Delsarte–Yudin bounds for 91 axes on ℝP¹² with the Yukawa repulsion exp(−4r)/r

N = 91 undirected axes in ℝ¹³ act as classical particles. Two at an angle θ have the distance r = sin θ. The energy E sums exp(−4r)/r over all 4095 pairs, and E₀ is its minimum.

Bounds are rounded outwards (lower ones down, upper ones up). Gaps come from the printed bounds.

Write exp(−4r)/r as f(t), with t = cos²θ. The zonal polynomials of ℝP¹² are P₁ = (13t − 1)/12, P₂ = (85t² − 30t + 1)/56, P₃ = (2261t³ − 1615t² + 255t − 5)/896, P₄ = (10925t⁴ − 12236t³ + 3990t² − 380t + 5)/2304, … By the addition theorem, each structure factor S_k = 1 + (2/91) Σ_pairs P_k(t) is a sum of squares. For h = Σ c_k P_k,
E = 4140.5 c₀ − 45.5 h(1) + Σ_pairs (f − h) + 45.5 Σ_(k≥1) c_k S_k,
so E₀ ≥ 4140.5 c₀ − 45.5 h(1) if h ≤ f and c₁, c₂, … ≥ 0.

Where should h touch f? The uniform moments are ⟨t^j⟩ = 1/13, 1/65, … If S₁ to S_m vanished, a particle's 90 partners would have Σ t^j = 91⟨t^j⟩ − 1 = 6, 2/5, … up to j = m. Rule m, the Gauss or Radau quadrature for these sums, puts w partners at each root t of a polynomial. As f's derivatives are nonnegative, its Hermite interpolant there is an h ≤ f. Each has c_k ≥ 0, and proves E₀ ≥ 45.5 Σ w f. The last column is the rule's own 1 + Σ w P_(m+1)(t), which no real configuration can make negative. All entries are calculated from the unrounded t and w.
m | polynomial | t (w) | f(t) | lower bound | S_(m+1)
1 | 15t − 1 | 1/15 (90) | 0.02171 | 88.912 | 0
The rule for m = 2 is the same. Rule 1 has S₃ = 1.6, S₄ = 0.77, S₅ = 1.1, S₆ = 0.98, S₇ = 0.99, and nothing negative up to k = 12, so by duality those degrees add nothing.

The tangent at t = 0.07 is, to 6 decimals,
h = 0.021902 + 0.057198(t − 0.07)
= 0.017898 + 0.057198t
= 0.022298 + 0.052798 P₁.
Here f − h = (t − 0.07)² f⁽²⁾(ξ)/2 ≥ 0, h(1) = 0.075096 and E₀ ≥ 88.90.

The best of 1000 numerical descents has, numerically, 18 kinds of site, with t from 5×10⁻⁶ to 0.188. Its verified energy gives 88.912 ≤ E₀ ≤ 89.275. Random positions average 96.949, so the correlation energy (the amount that the upper bound saves) is 7.674. Relative to the correlation energy, the gap is 4.7% at degree 1.

Of the remaining gap of 0.363, Σ (f − h) supplies 98.5% (all shares are uncertified, and from unrounded values). Here the trial's pairs are assigned to the relaxed optimum's nearest shell in t:
r | partners, relaxed | partners, trial | share of gap
0.966 | 90.0 | 90 | 98.5%
The S_k supply 1.5%. Forbidding P_k at degree 1 adds the last column to the relative gap. A 0 means zero within the solvers' tolerance.
k | c_k | relaxed S_k | trial S_k | share of gap | loss
1 | 0.0522 | 0 | 0.0022 | 1.5% | 181%

No slack term can exceed the gap, so a ground state has every r ≥ 0.42 (by interval bounds on the last f − h; the trial's least is 0.901) and S₁ ≤ 0.363/(45.5c₁) ≤ 0.16.